Second-order bounds on the O–C midpoint density in OCSe

OCSe is linear, in the order O–C–Se along z. It has O–C = 1.16 Å and C–Se = 1.72 Å. Ĥ is the Coulomb Hamiltonian of 16 electrons (32 more are frozen) in 11 orbitals: 9σ² 10σ² 11σ² 4π⁴ 12σ² 5π⁴ of Hartree–Fock (RHF) in cc-pVDZ, and the lowest 3 of the 4 virtual combinations closest to the STO-3G space. Its rounded integrals define a finite-basis problem, not the continuum one. Energies are in Eh, with totals counted from E(RHF) = −2512.562 Eh. The Fock levels are 9σ −1.517 (66% on O), 10σ −1.025 (57% on Se), 11σ −0.786 (82% on O), 4π −0.656 (64% on O), 12σ −0.611 (69% on Se), 5π −0.384 (83% on Se), 6π 0.187 (62% on C) and 13σ 0.292 (58% on Se). Percentages are uncertified weights of orbitals on atoms and, below, of vectors in excitations i → a of the RHF determinant (only the largest are listed).

ψ is the lowest of 2377 ¹A₁ states (in C₂v), and A is the O–C midpoint density, the density of all electrons halfway between those nuclei (in a₀⁻³). Operators are projected on these states. Enclose ⟨A⟩ in ψ with a width quadratic in the error of the trial states φ: configuration interaction truncated by excitation rank. A sharp floor under the second level may be used. Bounds are rounded outwards. Widths are taken from the printed bounds; other table entries, intermediate steps and diagnostics use unrounded values.

As exceptions, shares of the width and ratios quoted in the text come from the printed numbers. The bound s on the sine of φ's angle to ψ is rounded up.

The one-electron matrix of A has the rounded eigenvalues 0 (×10), 0.2853, and the frozen electrons add 0.0009. Filling the unrounded ones from either end with 8 pairs gives A₋ = 0 ≤ A ≤ A₊ = 0.572. The second ¹A₁ level (84% 5π → 6π), rounded down, is β = 0.139. A verified Cholesky factorization of Ĥ − β plus a rank-one term proves that only ψ lies below it (this step needs the whole matrix, and is not timed below). Let E and a be the means in φ, r = (Ĥ − E)φ, σ = ‖r‖ and f = (A − a)φ. By Temple and Eckart, the sine of φ's angle to ψ is at most s = σ/√(σ² + (β − E)²).

For x ⊥ φ, subtracting [Ĥ, |x⟩⟨φ| − |φ⟩⟨x|] from A leaves ⟨A⟩ unchanged since ψ is an eigenstate (the hypervirial theorem). In φ, the mean becomes a′ = a − 2⟨r, x⟩ and the spread ρ = ‖f − Kx‖, where K is Ĥ − E projected off φ. Splitting ψ along and across φ then puts ⟨A⟩ between a′ ∓ 2sρ + s²(A∓ − a′ ∓ 2σ‖x‖), and solving Kx ≈ f removes the term linear in s.

CISDTQ5 has E = −0.1113 and σ = 0.01008, so s = 0.01008/√(0.01008² + 0.2503²) ≈ 0.0403. It has a = 0.548611, ‖f‖ = 0.07836 and ⟨r, f⟩ = −4.48×10⁻⁷. On f, K has mean 1.1252 and root mean square 1.1967, so the best multiple is x = (1.1252/1.1967²) f = 0.786 f, with ρ = 0.07836×√(1 − (1.1252/1.1967)²) ≈ 0.0267. With x minimizing ρ among m vectors f, Kf, …:
m | ms | ρ | ‖x‖ | a′ | 2sρ | lower | upper
0 | – | 0.0784 | 0 | 0.548611 | 0.00631 | 0.541 | 0.555
1 | 28 | 0.0267 | 0.0616 | 0.548612 | 0.00215 | 0.5455 | 0.5508
2 | 52 | 0.0135 | 0.0789 | 0.548606 | 0.00108 | 0.5466 | 0.5498
4 | 83 | 0.00557 | 0.0875 | 0.548612 | 0.000449 | 0.5472 | 0.5492
8 | 120 | 0.00167 | 0.0908 | 0.548610 | 0.000134 | 0.5475 | 0.5488
16 | 190 | 3.34×10⁻⁵ | 0.0916 | 0.548610 | 2.69×10⁻⁶ | 0.54771 | 0.54866

At m = 16 the bounds are 0.548610 − 2.69×10⁻⁶ − 0.00162×(0.5486 + 0.0018) and 0.548610 + 2.69×10⁻⁶ + 0.00162×(0.0234 + 0.0018). The two terms in ρ are then 0.57% of the width, against 90% at m = 0. The last x is 42% 11σ → 13σ, 20% 9σ → 13σ and 15% 12σ → 13σ, and its largest contributions to a′ − a are 5.7×10⁻⁷ (4π⁴ 12σ² → 6π⁴ 13σ²), −3.7×10⁻⁷ (4π 12σ² 5π³ → 6π⁴ 13σ²) and −3.2×10⁻⁷ (12σ² 5π⁴ → 6π⁴ 13σ²).

Diagonalization gives 0.54861, from which these errors are counted. Each row uses the first m within 15% of its best width (before clipping to A's range), and the last column divides its width by 0.00292, the distance from RHF's 0.55153 to the uncertified true 0.54861 (A₋ or A₊ marks a bound no better than that):
φ | dimension | σ | s | error of a | of the last a′ | width at m = 0 | m used | lower | upper | relative width
RHF | 1 | 0.397 | 0.944 | 0.0029 | −0.00016 | 0.57 | 1 | A₋ | A₊ | 200
CISD | 97 | 0.167 | 0.575 | 0.00036 | 9.5×10⁻⁵ | 0.30 | 4 | 0.34 | A₊ | 79
CISDT | 449 | 0.0974 | 0.368 | 0.00024 | 3.0×10⁻⁵ | 0.16 | 4 | 0.467 | 0.560 | 32
CISDTQ | 1281 | 0.0329 | 0.131 | 5.4×10⁻⁵ | 7.1×10⁻⁶ | 0.052 | 8 | 0.538 | 0.550 | 4.1
CISDTQ5 | 2049 | 0.0101 | 0.0403 | 1.6×10⁻⁶ | 2.1×10⁻⁷ | 0.014 | 16 | 0.54771 | 0.54866 | 0.33

From CISD to CISDTQ5, s falls 14-fold, the plain width 21-fold and the corrected one 240-fold. The RHF value, 0.551535, is first excluded by CISDTQ, and CISDTQ5 proves that correlation in this space lowers ⟨A⟩ by 0.00287 to 0.00383 a₀⁻³. Of the uncertified shift, −0.00292, changes of occupation (chiefly 4π −0.080, 12σ −0.022, 5π −0.062, 6π +0.145 and 13σ +0.036) supply −0.00094. The other −0.00198 is off-diagonal, A_pq times the density matrix, with its largest terms from 12σ–13σ (2×0.0142×(−0.0384) ≈ −0.0011), 11σ–13σ (2×0.0295×(−0.0137) ≈ −0.00081) and 9σ–11σ (2×0.121×(−0.00236) ≈ −0.00057).

Changing C–Se from 1.72 Å, with new orbitals, CISDTQ5 gives:
C–Se | RHF | range | s | m | ρ | a′ | lower | upper
1.50 Å | 0.5487 | [0, 0.57] | 0.029 | 16 | 2.2×10⁻⁵ | 0.54681 | 0.54636 | 0.54683
2.00 Å | 0.5562 | [0, 0.571] | 0.049 | 16 | 5.3×10⁻⁵ | 0.5523 | 0.5510 | 0.5524
2.30 Å | 0.5608 | [0, 0.569] | 0.046 | 16 | 0.00011 | 0.5580 | 0.5567 | 0.5580
2.80 Å | 0.5647 | [0, 0.567] | 0.14 | 8 | 0.0012 | 0.564 | 0.554 | 0.565

So ⟨A⟩ rises at each step up to 2.30 Å.